A stack of four layers of electrons

Fermions with the Coulomb interaction fill parallel planes, each with density 1/(πr_s²) and a neutralizing background in that plane, with no tunnelling. In Hartree units, we bound the ground-state energy per particle, ε, for d = 10, 20 and 50.

Layer | Height z | Charge | r_s | Flavours | Principal masses
1 | 0 | −1 | 30 | 2 | 1, 2
2 | d | −1 | 30 | 1 | 1, 4
3 | 2d | −1 | 15 | 6 | 0.5, 4.5
4 | 4d | −1 | 20 | 2 | 0.5

Bounds on ε are rounded outwards (lower ones down, upper ones up). Gaps and the trial's gain come from the printed numbers.

A layer with ν flavours has kinetic energy at least t = 1/(ν m r_s²), and its Fermi sea has the exchange energy −8/(3π√ν r_s), with m the masses' geometric mean and exchange reduced by the ellipse. From above, each layer is independently a sea, a polarized sea or a crystal (a polarized determinant of Gaussians on a triangular lattice). Let x be its share of the particles.

Layer | Share x | t | Exchange | Best state | Kinetic | Potential
1 | 4/33 | 0.000393 | −0.0199 | crystal | 0.00273 | −0.03470
2 | 4/33 | 0.000556 | −0.0275 | crystal | 0.00228 | −0.03470
3 | 16/33 | 0.000494 | −0.0215 | crystal | 0.00855 | −0.06495
4 | 9/33 | 0.00250 | −0.0300 | crystal | 0.00866 | −0.04871
So Σxt = 0.00104 and ε ≤ −0.0460.

From below (Onsager, Lieb–Narnhofer), smear each charge of layer i, and its background, over a ball of radius Rᵢ, and let zᵢⱼ be the layers' distances. By Newton's theorem that can only lower repulsion. The smeared energy is positive, once the self-energies 3x/(5R) are added. A sheet's potential is −2πn|z|, so unsmearing the backgrounds costs xᵢ⟨|zᵢⱼ + h − h′| − zᵢⱼ⟩/r_s,j² for each ordered pair of layers, h and h′ being heights in their balls. Within a layer that's 18xR/(35r_s²). For hollow shells 3/5 and 18/35 become 1/2 and 2/3.

d = 10 | 1 | 2 | 3 | 4
R | 20.3 | 16 | 14.4 | 19.1
R/r_s | 0.68 | 0.53 | 0.96 | 0.96
self-energy | 0.00358 | 0.00455 | 0.02020 | 0.00857
own background | 0.00141 | 0.00111 | 0.01596 | 0.00670
The overlap 2–3 (16 + 14.4 > 10) costs 0.00160, 1–2 (20.3 + 16 > 10) costs 0.00068, 3–4 (14.4 + 19.1 > 20) costs 0.00040 and 1–3 (20.3 + 14.4 > 20) costs 0.00024. The remaining overlap 2–4 costs less than 0.00001. So ε ≥ 0.00104 − 0.03690 − 0.02518 − 0.00293, which certifies −0.0640.

d = 20 | 1 | 2 | 3 | 4
R | 26.8 | 21.1 | 15.8 | 21.6
R/r_s | 0.89 | 0.70 | 1.1 | 1.1
self-energy | 0.00271 | 0.00345 | 0.01841 | 0.00758
own background | 0.00186 | 0.00146 | 0.01751 | 0.00757
The overlap 2–3 (21.1 + 15.8 > 20) costs 0.00036 and 1–2 (26.8 + 21.1 > 20) costs 0.00034. The remaining overlap 1–3 costs less than 0.00001. So ε ≥ 0.00104 − 0.03215 − 0.02840 − 0.00071, which certifies −0.0603.

d = 50 | 1 | 2 | 3 | 4
R | 32.1 | 32.1 | 16.2 | 21.6
R/r_s | 1.1 | 1.1 | 1.1 | 1.1
self-energy | 0.00227 | 0.00227 | 0.01796 | 0.00758
own background | 0.00222 | 0.00222 | 0.01795 | 0.00757
The overlap 1–2 costs less than 0.00001. So ε ≥ 0.00104 − 0.03008 − 0.02996 − 0.00001, which certifies −0.0591.

ε ≥ | d = 10 | d = 20 | d = 50
equal shells | −0.0675 (R = 13) | −0.0639 (R = 14.8) | −0.0634 (R = 15.5)
unequal shells | −0.0667 | −0.0627 | −0.0614
unequal balls | −0.0640 | −0.0603 | −0.0591
best gap/0.0470, the trial's gain over Σxt | 38% | 30% | 28%